Casimir bounds for Fe₁₂ as a ring of 4 diamonds

All 12 sites are Fe³⁺ (s = 5/2). H = Σ J Sᵢ·Sⱼ over 20 bonds (model values, cm⁻¹):
J = 60 on 1–2, 1–3, 1–11, 1–12, 2–4, 3–4, 4–5, 4–6, 5–7, 6–7, 7–8, 7–9, 8–10, 9–10, 10–11, 10–12
J = 10 on 2–3, 5–6, 8–9, 11–12
Bound E₀, the lowest of its 2.2×10⁹ energies, by splitting H into solvable pieces.

Bounds are rounded outwards (lower ones down, upper ones up). Gaps, the slack and its shares come from the printed numbers.

If H is a sum of pieces, E₀ is at least the sum of their lowest eigenvalues. S(A) sums the spins on the sites A, so S(A)² = Σ s(s+1) + 2Σ Sᵢ·Sⱼ. Two such spins of sizes a and b, coupled to c (written a ⊗ b → c), have S(A)·S(B) = [c(c+1) − a(a+1) − b(b+1)]/2. Images are under the 128 symmetries generated by (11 12), (5 6), (8 9), (2 3), (2 11)(3 12)(4 10)(5 8)(6 9) and (1 4)(5 11)(6 12)(7 10).

Minimizing each bond, E₀ ≥ −16×60×(5/2)×(5/2 + 1) − 4×10×(5/2)×(5/2 + 1) = −8750. That would need S₁·S(2,3,11,12) = −4×8.75 = −35, below its minimum −27.5.

A star is a site with some of its neighbours. A linear program shares the couplings among stars:
  55 S₁·S(2,3,11,12) ≥ −55×(5/2)×(10 + 1) = −1512.5; likewise S₄·S(2,3,5,6), S₇·S(5,6,8,9) and S₁₀·S(8,9,11,12)
  5 S₂·S(1,3,4) ≥ −5×(5/2)×(15/2 + 1) = −106.25 [8 images]
Pairs in several pieces get their full J: 55 + 5 = 60 on 1–2; 2×5 = 10 on 2–3 (and pairs equivalent by symmetry). So E₀ ≥ −4×1512.5 − 8×106.25 = −6900. No weights do better: ⟨Sᵢ·Sⱼ⟩ = −6.875 on 1–2, 1–3, 1–11, 1–12, 2–4, 3–4, 4–5, 4–6, 5–7, 6–7, 7–8, 7–9, 8–10, 9–10, 10–11, 10–12; −7.5 on 2–3, 5–6, 8–9, 11–12 obeys all such inequalities at this energy. But it makes S(1,2,3)² = 26.25 + 2×(−2×6.875 − 7.5) = −16.25, below its minimum 0.75.

Adding triangles:
  55 S₁·S(2,3,11,12) ≥ −55×(5/2)×(10 + 1) = −1512.5; likewise S₄·S(2,3,5,6), S₇·S(5,6,8,9) and S₁₀·S(8,9,11,12)
  2.5 S(1,2,3)² ≥ 2.5×(1/2)×(3/2) = 1.875 [8 images]
Pairs in several pieces get their full J: 55 + 5 = 60 on 1–2; 2×5 = 10 on 2–3 (and pairs equivalent by symmetry). Subtract the squares' s(s+1) terms, 60×8.75 = 525. So E₀ ≥ −4×1512.5 + 8×1.875 − 525 = −6560. Bicliques such as S(1,4)·S(2,3) gain nothing.

S(A)², S(B)² and S(A)·S(B) commute, so mixed pieces are solvable too, bonded or not:
  60 S₁·S(2,3,11,12) + 2.5 S(2,3,11,12)² is least at 5/2 ⊗ 10 → 15/2: 60×(−27.5) + 2.5×110 = −1375 [4 images]
  −5 S₂·S₅ ≥ −5×(5/2)×(5/2) = −31.25 [16 images]
Pairs in several pieces get their full J: 2×5 = 10 on 2–3; 5 − 5 = 0 on 2–5 (and pairs equivalent by symmetry). Subtract the squares' s(s+1) terms, 40×8.75 = 350. So E₀ ≥ −4×1375 − 16×31.25 − 350 = −6350.

Any state's mean energy bounds E₀ from above. A collinear state with 2, 3, 5, 6, 8, 9, 11, 12 down frustrates 2–3, 5–6, 8–9, 11–12 and gives −16×375 + 4×62.5 = −5750. In a coupled state Sᵢ acts as gᵢS(A) (projection theorem), with g = 1 at first. Joining A to B adds the energy K times the product S(A)·S(B), where K = Σ J gᵢgⱼ over the bonds between them:
  Align S(1,7) to 5: g = 1/2.
  Align S(2,3,5,6) to 10: g = 1/4, inner bonds 2×10×6.25 = 125.
  Align S(8,9,11,12) to 10: g = 1/4, inner bonds 2×10×6.25 = 125.
  S(2,3,5,6) with S₄, 10 ⊗ 5/2 → 15/2: product (63.75 − 110 − 8.75)/2 = −27.5, K = 4×60×(1/4) = 60, energy −1650; g scales by (110 − 27.5)/63.75 = 22/17 and −5/17.
  S(8,9,11,12) with S₁₀, 10 ⊗ 5/2 → 15/2: product (63.75 − 110 − 8.75)/2 = −27.5, K = 4×60×(1/4) = 60, energy −1650; g scales by (110 − 27.5)/63.75 = 22/17 and −5/17.
  S(2…6) with S(8…12), 15/2 ⊗ 15/2 → 15: product (240 − 63.75 − 63.75)/2 = 56.25, K = 0, energy 0; g scales by 1/2 and 1/2.
  S(1,7) with S(2…6,8…12), 5 ⊗ 15 → 10: product (110 − 30 − 240)/2 = −80, K = 8×60×(11/68)×(1/2) = 660/17, energy −52800/17.
So E₀ ≤ 2×125 − 2×1650 − 52800/17 < −6155.8, with S = 10.

method | certified E₀ | relative gap to −6283.8
20 bonds | ≥ −8750.0 | 39%
+ 76 stars | ≥ −6900.0 | 9.8%
+ 8 triangles | ≥ −6560.0 | 4.4%
+ 4 bicliques | ≥ −6560.0 | 4.4%
20 pieces as above | ≥ −6350.0 | 1.1%
SDP, ⟨O†O⟩ ≥ 0 for O linear in the spins (7 moments, <0.1 s) | ≥ −8050.1 | 28%
SDP, O quadratic (109 moments, 0.2 s) | ≥ −6287.9 | 0.065%
collinear | ≤ −5750.0 | 8.5%
coupled | ≤ −6155.8 | 2.0%
matrix-product state (80 multiplets kept, S = 10, 8 s) | ≤ −6283.8 | 0

Uncertified ⟨Sᵢ·Sⱼ⟩, averaged over images, in the matrix-product state (coupled state in brackets): −6.81 (−6.67) on 1–2, 6.25 (6.25) on 2–3. The last split's slack, −6283.8 + 6350 = 66.2, divides among its pieces by how far their means in that state (from unrounded correlations) exceed their minima:
piece | mean | minimum | share with images
60 S₁·S(2,3,11,12) + 2.5 S(2,3,11,12)² | −1362.54 | −1375 | 75%
−5 S₂·S₅ | −30.23 | −31.25 | 25%